Sums of squares for the quantum Ashkin–Teller chain

Each cell n ∈ ℤ has two spins ½, with Pauli matrices (Xₙ, Yₙ, Zₙ) and (X′ₙ, Y′ₙ, Z′ₙ), and

H = Σₙ [−XₙXₙ₊₁ − X′ₙX′ₙ₊₁ − Zₙ − Z′ₙ + 0.5 (XₙX′ₙXₙ₊₁X′ₙ₊₁ + ZₙZ′ₙ)].

Bound the ground-state energy per cell, e, by writing H as a constant plus squares.

Bounds are rounded outwards (lower ones down, upper ones up), but values after ≈ are rounded to the nearest. Gaps come from the printed numbers.

Term by term, e ≥ −5. Anticommuting terms do better: (−X₁X₂ − Z₁)² = 2, (−Z′₁ + 0.5X₁X′₁X₂X′₂)² = 1.25 and (−X′₁X′₂ + 0.5Z₁Z′₁)² = 1.25, so e ≥ −√2 − √1.25 − √1.25 ≥ −3.651.

A square A†A has a nonnegative mean, and a Pauli string's lies in [−1, 1]. Write ≃ for equality once summed over translates.
A = 4 − 2Z₁ − 2Z′₁ + X₁X′₁X₂X′₂ has A†A = 25 − 16Z₁ − 16Z′₁ + 8Z₁Z′₁ + 8X₁X′₁X₂X′₂.
The summand of H is then ≃ 0.0625 A†A − 1.5625 − X₁X₂ − X′₁X′₂, so e ≥ −1.5625 − 1 − 1 = −3.5625.

A better choice:
B = 11 − 6Z₂ − 6Z′₂ − 6X₁X₂ + 6iX′₁Y′₂ + 3X₁X′₁X₂X′₂ has B†B = 274 − 132Z₂ − 132Z′₂ + 72Z₂Z′₂ − 132X₁X₂ − 108X′₁X′₂ + 36X₁X₂Z′₂ + 66X₁X′₁X₂X′₂ ≃ 274 − 132Z₁ − 132Z′₁ + 72Z₁Z′₁ − 132X₁X₂ − 108X′₁X′₂ + 36X₁X₂Z′₂ + 66X₁X′₁X₂X′₂.
C = Z₂ − 7Z′₂ + 6X₁X₂ + 4iX′₁Y′₂ has C†C = 102 − 14Z₂Z′₂ − 56X′₁X′₂ − 84X₁X₂Z′₂ ≃ 102 − 14Z₁Z′₁ − 56X′₁X′₂ − 84X₁X₂Z′₂.
The summand of H is then ≃ (1/132) B†B + (1/308) C†C − 556/231, so e ≥ −556/231 ≈ −2.4069.

Matrix-product states of bond dimension χ give e ≤ −2.171 (χ = 2), −2.193 (χ = 4), −2.195 (χ = 8) and −2.196 (χ = 16 to 32). From its unrounded means, the best has ⟨B†B⟩ = 18.5 and ⟨C†C⟩ = 22. With their weights these contribute 0.140 + 0.071 = 0.211, which up to rounding is its excess over −556/231. The best product state found has −2.1005, which puts the correlation energy at about 0.0955. Gaps to −2.196 below are fractions of that.

A semidefinite program finds the best squares built from all strings, of limited length, in a window of sites (ordered 1, 1′, 2, …), with leftover terms of H bounded by their size:

most factors | most sites spanned | window | strings | e ≥ | gap | time
1 | 1 | 4 | 13 | −3.485 | 13× | 0.01 s
1 | 1 | 12 | 37 | −3.392 | 13× | 0.01 s
2 | 2 | 4 | 40 | −2.373 | 185% | 0.02 s
2 | 2 | 10 | 112 | −2.267 | 74% | 0.05 s
2 | 3 | 6 | 100 | −2.277 | 85% | 0.04 s
3 | 3 | 4 | 112 | −2.373 | 185% | 0.03 s
3 | 3 | 6 | 208 | −2.274 | 82% | 0.1 s
2 | 3 | 10 | 184 | −2.250 | 57% | 0.2 s
3 | 3 | 8 | 304 | −2.241 | 47% | 1 s
3 | 4 | 6 | 397 | −2.274 | 82% | 0.5 s
4 | 4 | 6 | 640 | −2.274 | 82% | 2 s

So −2.241 ≤ e ≤ −2.196. The lower bound comes from the row (3, 3, 8), by a separate certificate that is not printed. The row (2, 3, 10) falls from −2.250 to −2.263 when the squares may not use X′ₙX′ₙ₊₁ anywhere, −2.263 without XₙXₙ₊₁, −2.257 without XₙX′ₙ, −2.257 without the identity, −2.256 without Y′ₙX′ₙ₊₁, −2.255 without X′ₙXₙ₊₁, −2.253 without Zₙ and −2.253 without Z′ₙ. Other strings, which it uses no more than these, were not tested.

uncertified mean | best row's optimum | trial state
XₙXₙ₊₁ | 0.638 | 0.622
X′ₙX′ₙ₊₁ | 0.638 | 0.621
Zₙ | 0.638 | 0.621
Z′ₙ | 0.638 | 0.622
XₙX′ₙXₙ₊₁X′ₙ₊₁ | 0.308 | 0.290
ZₙZ′ₙ | 0.315 | 0.289
XₙXₙ₊₁Z′ₙ₊₁ | 0.516 | 0.493